A particle in a polyiamond of 21 triangles

·· ·· ▲A ·· ·· ·· ▲B ·· ··
▼C ▲D ▼E ▲F ▼G ▲H ▼I ▲J ▼K
▲L ▼M ▲N ▼O ▲P ▼Q ·· ▼R ··
·· ·· ▼S ▲T ▼U ·· ·· ·· ··

These equilateral triangles of side 1 are joined along their common edges. Bound the lowest eigenvalue λ₁ of the continuum −∇² with hard walls. Is the uncorrected Crouzeix–Raviart level a lower bound?

Bounds are rounded outwards (lower ones down, upper ones up), and the tabulated levels μ are rounded down. Gaps and percentages come from the printed numbers.

The area is 21√3/4, so Faber–Krahn gives λ₁ ≥ 1.998. Along the three lattice directions, chord lengths ℓ are at most (5, 3, 3) in D, E and F; (4, 3, 3) in P; (3, 3, 3) in M, N and O. Each chord costs at least π²/ℓ², |∇ψ|² is 2/3 of the three squared derivatives' sum, and no triangle, listed or not, has a smaller Σ1/ℓ² than the first, so λ₁ ≥ (2π²/3)(1/25 + 1/9 + 1/9) ≥ 1.725.

Crouzeix–Raviart functions are linear on each triangle and match only at edge midpoints. Their lowest level μ obeys μu = 16u − 4s, where s sums u over the other edges of an edge's two triangles. By Collatz–Wielandt, the largest s/u for any positive u on the 23 inner edges bounds μ from below:

edge | u | s | s/u ≤
AE | 44 | 69 + 80 = 149 | 3.387
BI | 16 | 33 + 20 = 53 | 3.313
CD | 41 | 69 + 68 = 137 | 3.342
DE | 69 | 44 + 41 + 68 + 80 = 233 | 3.377
DM | 68 | 41 + 69 + 43 + 77 = 230 | 3.383
EF | 80 | 44 + 69 + 63 + 94 = 270 | 3.375
FG | 63 | 80 + 94 + 39 = 213 | 3.381
FO | 94 | 80 + 63 + 92 + 83 = 318 | 3.383
GH | 39 | 63 + 33 + 36 = 132 | 3.385
HI | 33 | 16 + 39 + 36 + 20 = 111 | 3.364
HQ | 36 | 39 + 33 + 49 = 121 | 3.362
IJ | 20 | 16 + 33 + 9 + 9 = 67 | 3.350
JK | 9 | 20 + 9 = 29 | 3.223
JR | 9 | 20 + 9 = 29 | 3.223
LM | 43 | 68 + 77 = 145 | 3.373
MN | 77 | 68 + 43 + 92 + 57 = 260 | 3.377
NO | 92 | 94 + 77 + 57 + 83 = 311 | 3.381
NS | 57 | 77 + 92 + 24 = 193 | 3.386
OP | 83 | 94 + 92 + 49 + 46 = 281 | 3.386
PQ | 49 | 36 + 83 + 46 = 165 | 3.368
PU | 46 | 83 + 49 + 21 = 153 | 3.327
ST | 24 | 57 + 21 = 78 | 3.250
TU | 21 | 46 + 24 = 70 | 3.334

So μ ≥ 16 − 4×149/44 = 27/11, from AE. Liu's bound 1/λ₁ ≤ 1/μ + (0.1893h)² allows for what such functions miss on triangles of side h. With h = 1 it gives λ₁ ≥ 2.256. From above, take a continuous piecewise linear ψ with these values on the lattice with h = 1/2, where dots lie on the wall:

             ·               ·
           ·   ·           ·   ·
 ·   ·   ·   5   ·   ·   ·   1   ·   ·   ·
   ·   4  10  13  12   8   4   1   0   ·
     ·  10  18  20  16   8   ·   0   ·
   ·   5  13  20  19  11   ·   ·   ·
 ·   ·   ·  11  15  11   ·       ·
           ·   7   7   ·
             ·   ·   ·

With Σψ² = 3321 and Σψψ′ = 8093 over neighbouring pairs, λ₁ ≤ 32(9963 − 8093)/(9963 + 8093) ≤ 3.315. On finer meshes, the same two methods give:

h | edges | μ | lower | upper | gap/upper | time
1/2 | 109 | 2.869 | 2.797 | 3.309 | 15% | 9 ms
1/4 | 470 | 2.982 | 2.962 | 3.119 | 5.0% | 20 ms
1/8 | 1948 | 3.0190 | 3.0139 | 3.0629 | 1.6% | 50 ms
1/16 | 7928 | 3.0314 | 3.0301 | 3.0460 | 0.52% | 0.5 s (also bounding λ₂ to λ₅)

Given λ₂ ≥ 6.58 from the last mesh, Lehmann–Goerisch with 2461 quartic functions narrows this to 3.037911 ≤ λ₁ ≤ 3.037957.

At h = 1, μ ≈ 2.500. With λ₁ ≈ 3.0379, and from h = 1 to 1/16, μ/λ₁ − 1 is −18%, −5.6%, −1.8%, −0.62% and −0.21%. So μ isn't seen to exceed λ₁ on these meshes, though only Liu's term guarantees a bound. That term accounts for 30% of the slack at h = 1/2 and 17% at 1/16.